Is there a gap in a qubit chain with the moves 001 ↔ 100 and 011 ↔ 101 ↔ 110?

Each site of an infinite chain has the states |0⟩, |1⟩, and H = Σhᵢ, where hᵢ acts on 3 consecutive sites as P₁ + P₂, with orthogonal projectors on
P₁: 3|001⟩ − 2|100⟩
P₂: 3|011⟩ − 2|101⟩ + 2|110⟩
Bound Δ, the infimum of the positive spectrum over all finite defects and domain walls between zero-energy states.

All bounds are rounded outwards (lower ones down, upper ones up). The percentage width comes from the printed bounds.

The moves conserve the count N(1). Up to period 3, the repeating patterns on which no term acts are 0 and 1.

Upper bounds. H maps a finite defect in such patterns only to other shapes and positions of it, and any positive level among these is at least Δ (z is the Bloch phase per step, tried at ±1). A search of hundreds of defects for low levels gave these examples:
- …111 0 111… only hops, in steps of 1. On it 17H = 17 − 10z − 10z⁻¹ + 6z² + 6z⁻². At z = 1 this is 9/17.
- …000 1 000… only hops, in steps of 2. On it 13H = 13 − 6z − 6z⁻¹. At z = 1 this is 1/13.

On 4 sites, h₁+h₂ splits the strings on which it acts into connected classes:
0001 0100 (and 1 more with this spectrum): [[9,−6], [−6,4]]/13, eigenvalues 0, 1
0011 0101 0110 1001 1010 1100: [[270,−78,78,−102,0,0], [−78,52,−52,0,0,0], [78,−52,169,0,−78,78], [−102,0,0,221,0,−102], [0,0,−78,0,52,−52], [0,0,78,−102,−52,120]]/221, characteristic polynomial x²(x − 1)²(48841x² − 97682x + 10916), eigenvalues 0 (×2), 0.119, 1 (×2), 1.88
0111 1011 1101 1110: [[9,−6,6,0], [−6,13,−10,6], [6,−10,8,−4], [0,6,−4,4]]/17, eigenvalues 0 (×2), 7/17, 27/17

On 5 sites, h₁+h₂+h₃ has these classes:
00001 00100 10000: [[9,−6,0], [−6,13,−6], [0,−6,4]]/13, eigenvalues 0, 7/13, 19/13
00010 01000: [[9,−6], [−6,4]]/13, eigenvalues 0, 1
the 10 strings connected to 00011: eigenvalues 0 (×2), 0.123, 7/13 (×2), 1, 19/13 (×2), …
the 10 strings connected to 00111: eigenvalues 0 (×2), 0.110, 0.238, 0.558, 0.847, …
01111 10111 11011 11101 11110: [[9,−6,6,0,0], [−6,13,−10,6,0], [6,−10,17,−10,6], [0,6,−10,8,−4], [0,0,6,−4,4]]/17, characteristic polynomial x²(17x − 11)(289x² − 680x + 191), eigenvalues 0 (×2), (20 − √209)/17, 11/17, (20 + √209)/17

Lower bounds. Let εₘ be the least nonzero level of m consecutive terms with open ends. Terms more than 2 apart commute, so their products are ≥ 0, and ‖h‖ ≤ 1. Squaring the block and adding its translates, as Knabe did, then gives Δ ≥ (mεₘ − 2²)/(m − 2), which no length below makes positive. More flexibly, a semidefinite program makes Σᵢⱼhᵢhⱼ/(m − |i − j|) − γΣhᵢ/m + Y⊗1 − 1⊗Y ≥ 0 on the block, where Y acts on the excited states of m − 1 terms, within each class of strings that they connect. Over all translates Y cancels and only distant products are missing, so H² ≥ γH and Δ ≥ γ.
m | largest matrix | εₘ ≥ | in the class of | unknowns in Y | γ | seconds
3 | 10 | 0.1099 | 00111 | 15 | fails (≈ −0.64) | 0.02
4 | 20 | 0.0969 | 000011 | 82 | fails (≈ −0.081) | 0.03
5 | 35 | 0.0914 | 0000111 | 369 | fails (≈ −0.0021) | 0.08
6 | 70 | 0.0837 | 00000011 | 1526 | 0.0330 | 1
7 | 126 | 0.0800 | 000000111 | 6051 | 0.0436 | 41
8 | 252 | 0.0763 | 0000000011 | – | not run | 0.2

What mattered at m = 6. Each version of that inequality is limited by a worst block state (uncertified), whose products at distance 0, 1, … add up to about the best γ, in units of its energy. With Y = 0 it has 7, 13, 8, 34, 13, 25% of its energy on successive terms, whereas Y forces equal shares.
version | % of its energy in the leading parts of h | products by distance | γ
Y = 0 | P₂: 85, P₁: 15 | 1.000, −0.474, −0.774, 0.063, 0.006, 0.001 | none
no products beyond distance 2 | P₂: 71, P₁: 29 | 1.000, −0.627, −0.576 | none
full | P₂: 66, P₁: 34 | 1.0000, −0.5027, −0.5228, 0.0518, 0.0051, 0.0016 | 0.0330

So 0.0436 ≤ Δ ≤ 1/13, a width of 43% of the upper bound.